Weighted clusters for the spin-1/2 ring-exchange model on the rhombus-decorated simple cubic lattice, K = 0.3

Spins 1/2 sit on the infinite simple cubic lattice with every bond replaced by two paths of two bonds. Its 3D cell has seven sites (A, B1 to B6), and B1(0,1,0) is B1 shifted by (0,1,0) cells. Each cell's twelve bonds are equivalent, with J = 1: A–B1, A–B1(0,1,0), A–B2, A–B2(0,0,−1), A–B3, A–B3(−1,0,0), A–B4, A–B4(0,−1,0), A–B5, A–B5(0,0,1), A–B6, A–B6(1,0,0).
H = Σ J Sᵢ·Sⱼ + K Σ R counts each bond once, with K = 0.3 and ħ = 1. Each cell has a term R on the rings A–B1(0,1,0)–A(0,1,0)–B4, A–B2–A(0,0,1)–B5(0,0,1) and A–B3–A(1,0,0)–B6(1,0,0). It is the cyclic permutation of the four spins plus its inverse. Bound the ground-state energy per site, e.

Bounds are rounded outwards (lower ones down, upper ones up). Unless stated otherwise, gaps and percentages come from the printed numbers.

Let c be the mean of ⟨S·S⟩ over the bonds and r that of ⟨R⟩ over the rings. Then e = (12/7)c + (9/70)r. One bond has S·S = −3/4, 1/4 at total spin 0, 1, with levels −0.75, 0.25. R lies between −2 and 2. Term by term, e ≥ −(12/7) × 0.75 − (3/7) × 0.6 > −1.5429.

Any state bounds e from above. These repeat a unit along the given cell vectors, perhaps with commuting or disjoint gates on top, so that interval arithmetic can evaluate them on the infinite lattice.
optimized unit | repeated by | e ≤
seven unentangled spins | (1,0,0) (0,1,0) (0,0,1) | −0.4285
one 14-site cluster | (1,0,0) (0,1,1) (0,1,−1) | −0.4683
one 14-site cluster joined by two 4-site gates | (1,0,0) (0,1,0) (0,0,2) | −0.4841

For Anderson's cluster bound, spread one cell's total couplings, 12 for c and 0.9 for r, over the matching terms in a cluster, to make an operator W. Averaged over its symmetry copies, ⟨W⟩ = 7e in the ground state, so e ≥ λ/7 for its lowest eigenvalue λ. The weights can be tuned, and other terms added with weights that cancel over equivalent places, since neither changes that average. These are six of 37 clusters tried with tuned weights, each the best trade-off of bound and simplicity in its size range, except IV, picked as a weaker contrast:
I, a square: A, B1, A(0,−1,0), B4(0,−1,0)
II, a bond with four of its twelve neighbours and one further site: A, B1, B4(0,−1,0), A(0,−1,0), B1(0,1,0), B4, A(0,1,0)
III, a bond with eight of its twelve neighbours and one further site: A, B1, B4(0,−1,0), A(0,−1,0), B1(0,1,0), B4, A(0,1,0), B2, B3, B2(0,0,−1), B3(−1,0,0)
IV, an octagon with four of its 36 neighbours: A, B1, A(0,−1,0), B2(0,−1,0), A(0,−1,1), B1(0,0,1), A(0,0,1), B2, B4(0,−1,0), B5(0,0,1), B4(0,−1,1), B5(0,−1,1)
V, A with eleven of its twelve neighbours and one further site: A, B1, B1(0,1,0), B4(0,−1,0), B2, B3, B2(0,0,−1), B3(−1,0,0), B5, B6, B5(0,0,1), B6(1,0,0), A(0,−1,0)
VI, A with its twelve neighbours and two further sites: A, B1, B1(0,1,0), B4(0,−1,0), B2, B3, B2(0,0,−1), B3(−1,0,0), B4, B5, B6, B5(0,0,1), B6(1,0,0), A(0,−1,0), A(0,1,0)

The table has certified lower bounds on e, with the number of free weights in brackets. The gap is from a row's best bound to the best trial state's energy, relative to 0.5162, that state's depth below the infinite-temperature energy 9/280.
cluster | sites | bonds | equal weights | tuned weights | added pair terms | added four-site terms | gap | seconds
I | 4 | 4 | −0.6858 | none free | none free | none free | 39% | <0.1
II | 7 | 8 | −0.6497 | −0.6318 (1) | none free | none free | 29% | <0.1
III | 11 | 12 | −0.6475 | −0.5723 (4) | −0.5647 (8) | −0.5483 (43) | 12% | 2
IV | 12 | 16 | −0.6083 | none free | none free | none free | 24% | 0.1
V | 13 | 13 | −0.6739 | −0.6020 (6) | −0.5556 (18) | not run | 14% | 1
VI | 15 | 16 | −0.6343 | −0.5392 (2) | −0.5308 (7) | not run | 9.0% | 4
On VI, tuned weights close 63% of the gap from −0.6343 and added pair terms 5.6%. The 11 sites of III beat the 12 of IV by 0.06.

Number the sites of VI from 1 to 15. Each row's terms share its weight evenly.
for | terms | equal weight | mean in a ground state of that W | tuned weight
c | 1–2, 1–3, 1–4, 1–9 | 3 | 0.033 | 4
c | 1–5, 1–6, 1–7, 1–8, 1–10, 1–11, 1–12, 1–13 | 6 | −0.281 | 7.7
c | 2–14, 3–15, 4–14, 9–15 | 3 | −0.457 | 0.3
r | 1–3–15–9, 14–2–1–4 | 0.9 | −1.646 | 0.9
Equal weights let c be −0.457 on 2–14 but 0.033 on the equivalent 1–2. Tuning gives these two terms the weights 0.075 and 1.0, and both means become −0.266 in a mixture of the tuned W's lowest states. For total Sᶻ = 5/2, 7/2, 9/2, 11/2, 13/2, W's lowest levels are −3.7745, −3.7745, −3.7745, −3.7091, −3.6066, and no other sector goes below the least of them. With these rounded weights, interval Cholesky factorization proves W ≥ −3.7745, so e ≥ −0.5393. The table's −0.5392 comes from a separate certificate, with the weights tuned to seven decimals.

That optimum still tells apart operators that the lattice makes equivalent. Added terms equalize the sets (a), (b) and (c) in turn, each the best of up to four tried, using three of the five further free weights.
set | added terms | mean just before its turn | weight
(a) | S·S on 2–9, 3–4 | 0.218 | −0.07
(a) | S·S on 5–10, 6–11, 7–12, 8–13 | 0.250 | 0.07
(b) | S·S on 2–3, 4–9 | 0.226 | −1.16
(b) | S·S on 5–7, 6–8, 10–12, 11–13 | 0.245 | 1.16
(c) | S·S on 2–5, 2–6, 2–7, 2–8, 3–5, 3–6, 3–7, 3–8, 4–10, 4–11, 4–12, 4–13, 9–10, 9–11, 9–12, 9–13 | 0.231 | −2.31
(c) | S·S on 5–6, 5–8, 6–7, 7–8, 10–11, 10–13, 11–12, 12–13 | 0.242 | 2.31
The four earlier weights are now 3.82, 7.87, 0.31, 0.9. With this rounding, W ≥ −3.7171, so e ≥ −0.5311, a gain of 0.0082. With unrounded weights, the three steps bring 63%, 9% and 28% of the gain. The table's −0.5308 comes from a separate certificate, with all seven free weights tuned to seven decimals.

The best lower bound is the table's entry for VI with added pair terms, whose certificate isn't printed. So −0.5308 ≤ e ≤ −0.4841, which is 0.0556 to 0.1023 below the unentangled state's −0.4285. Diagonalizing 14 sites with periods (1,1,0) (1,0,1) (0,1,1) gives an uncertified −0.5079.
uncertified mean | optimum of cluster VI | best trial state | difference × coefficient in e
c | −0.2711 | −0.2799 | −0.0151
r | −0.5126 | −0.0333 | 0.0616
The last column adds up to 0.0465, which differs from cluster VI's gap of 0.0467 owing to rounding.

Retuning cluster III, without added terms, at other values of K gives these bounds, beside its uncertified means:
K | e ≥ | c | r
−0.3 | −0.5832 | −0.29 | 0.63
−0.1 | −0.5435 | −0.31 | 0.28
0.1 | −0.5374 | −0.31 | −0.15
0.5 | −0.6473 | −0.24 | −1.10
0.7 | −0.7592 | −0.20 | −1.40
1.1 | −1.0010 | −0.19 | −1.42
Used as a trial state at another K, the original ground state has energy e + ((3/7)r)(K − 0.3), which can't be below that row's bound. Since e ≤ −0.4841, K = 1.1 gives r ≥ (−1.0010 + 0.4841)/(12/35) ≥ −1.508 and K = −0.1 gives r ≤ (−0.5435 + 0.4841)/(−6/35) ≤ 0.347.